Quantum bond vibrations in a C₁₆H₁₂ skeleton with two five-membered rings and one six-membered ring

In a Su–Schrieffer–Heeger model without Coulomb terms, 16 π electrons in all, each of spin ½, move on 16 carbon atoms, bonded along 1–2–3–4–5–6–7–8–9–10–11–3, 5–9, 7–12–13–14–15–16–12. The one-electron matrix h has −t on each of the 18 bonds, and each t is the coordinate of its own untruncated oscillator, with the potential (t − 1)²/κ and the quantum ω. In units of an unstrained bond's hopping, κ = 0.8 and ω = 0.1. Enclose the ground energy E, counted from the free oscillators' zero-point energy.

Bounds are rounded outwards (lower ones down, upper ones up), and both terms of a bond's energy are rounded so as to lower it. The tables' gaps come from the printed numbers.

At t = 1, det(x + h) = (x² + x − 1)(x¹⁴ − x¹³ − 16x¹² + 15x¹¹ + 97x¹⁰ − 86x⁹ − 279x⁸ + 237x⁷ + 390x⁶ − 325x⁵ − 237x⁴ + 204x³ + 37x² − 45x + 7). The occupied Hückel levels are −2.439, −2.123, −1.767, −1.284, −1.119, −0.774, −0.618, −0.333, which give −20.914. A Lewis structure that doubles 1–2, 3–4, 5–6, 7–12, 8–9, 10–11, 13–14, 15–16, at t = 1.8, gives E ≤ −8·2.8 = −22.4.

At any geometry the electrons' energy is at least −tr|X|, with X = h − μ, and tr|X| ≤ tr(A + XA⁻¹X)/2 for every matrix A > 0. That is quadratic in the t's, so H lies above a set of softened harmonic oscillators. For μ = 0 and a diagonal A, each atom adds −A/2. A bond gains −ct², with c the mean of 1/A on its two atoms, and its ground energy is −c/(1 − κc) + (ω/2)(√(1 − κc) − 1).
A = 2.3, as in McClelland's bound, gives E ≥ −16·1.15 − 18(0.6667 + 0.0097) = −30.5752. Better, take A = 1.7 on the one atom with one bond, 2.2 on the ten atoms with two bonds and 2.6 on the five atoms with three bonds:
one bond of type 1–2: c = 195/374, 1 − κc = 109/187, energy −0.8945 − 0.0119
four bonds of type 2–2: c = 5/11, 1 − κc = 7/11, energy −0.7143 − 0.0102
eleven bonds of type 2–3: c = 60/143, 1 − κc = 95/143, energy −0.6316 − 0.0093
two bonds of type 3–3: c = 5/13, 1 − κc = 9/13, energy −0.5556 − 0.0084
So E ≥ −(1·1.7 + 10·2.2 + 5·2.6)/2 − 1·0.9064 − 4·0.7245 − 11·0.6409 − 2·0.564 = −30.3323.

From above, relaxing the bonds to t = 1 + κp, with p the bond order, moves the levels to −3.50, −3.07, −2.57, −1.99, −1.67, −1.26, −1.18, −0.59, at an elastic cost of 5.482. From the unrounded levels, that determinant gives E ≤ −26.144, and mixing in states with one phonon and one electron–hole pair gives E ≤ −26.214 (30 ms). The unrounded levels' HOMO–LUMO gap goes from 0.062 to 0.471. The tables give upper minus lower bound relative to the upper bound's gain over Hückel, here 5.300. The choice A = |X|, with μ at the Fermi level, makes the inequality exact at one geometry. At the relaxed one its diagonal is 1.63, 2.07, 2.25, 1.87, 2.25, 1.73, 2.21, 1.74, 2.24, 1.96, 1.95, 2.09, 1.92, 1.91, 1.91, 1.92. The first two rows are worked above, and the last bound is a separate certificate with a full matrix A.
A | E ≥ | gap
a number | −30.5752 | 82%
by number of bonds | −30.3323 | 78%
|X| with every t ≈ 1.46 | no bound: the oscillators are unstable | undefined
|X| at the relaxed geometry | no bound: the oscillators are unstable | undefined
optimized (60 ms) | −26.686 | 8.9%

The optimized A leaves frequencies of 0.15 to 0.82 times ω. Against the determinant it loses 0.542, 27% of that in the potential's minimum and 73% in zero-point energy, while the phonon admixture gains 0.070. Uncertified:
bonds | Hückel p | relaxed t | mean t in the lower bound
1–2 | 0.85 | 1.74 | 1.73
2–3 | 0.46 | 1.28 | 1.29
3–4 | 0.47 | 1.62 | 1.49
3–11 | 0.64 | 1.33 | 1.44
4–5 | 0.70 | 1.36 | 1.48
5–6 | 0.38 | 1.60 | 1.42
5–9 | 0.50 | 1.26 | 1.34
6–7 | 0.69 | 1.33 | 1.44
7–8 | 0.52 | 1.30 | 1.41
7–12 | 0.38 | 1.58 | 1.39
8–9 | 0.50 | 1.63 | 1.46
9–10 | 0.59 | 1.33 | 1.43
10–11 | 0.63 | 1.68 | 1.57
12–13, 12–16 | 0.59 | 1.28 | 1.39
13–14, 15–16 | 0.66 | 1.70 | 1.59
14–15 | 0.63 | 1.26 | 1.39

one change | range of relaxed t | E ≥, relaxed A | E ≥, optimized A | E ≤ | gap
ω = 0.03 | as above | unstable | −26.399 | −26.166 | 4.4%
ω = 0.3 | as above | unstable | −27.383 | −26.329 | 19%
ω = 0.5 | as above | unstable | −27.976 | −26.424 | 28%
ω = 1 | as above | unstable | −29.256 | −26.613 | 46%
κ = 0.1 | 1.04 to 1.09 | −21.750 | −21.681 | −21.561 | 19%
κ = 0.2 | 1.07 to 1.17 | unstable | −22.409 | −22.209 | 15%
κ = 0.3 | 1.10 to 1.26 | unstable | −23.126 | −22.856 | 14%
κ = 1.2 | 1.36 to 2.14 | unstable | −29.562 | −29.002 | 6.9%
κ = 1.5 | 1.43 to 2.43 | unstable | −31.745 | −31.133 | 6.0%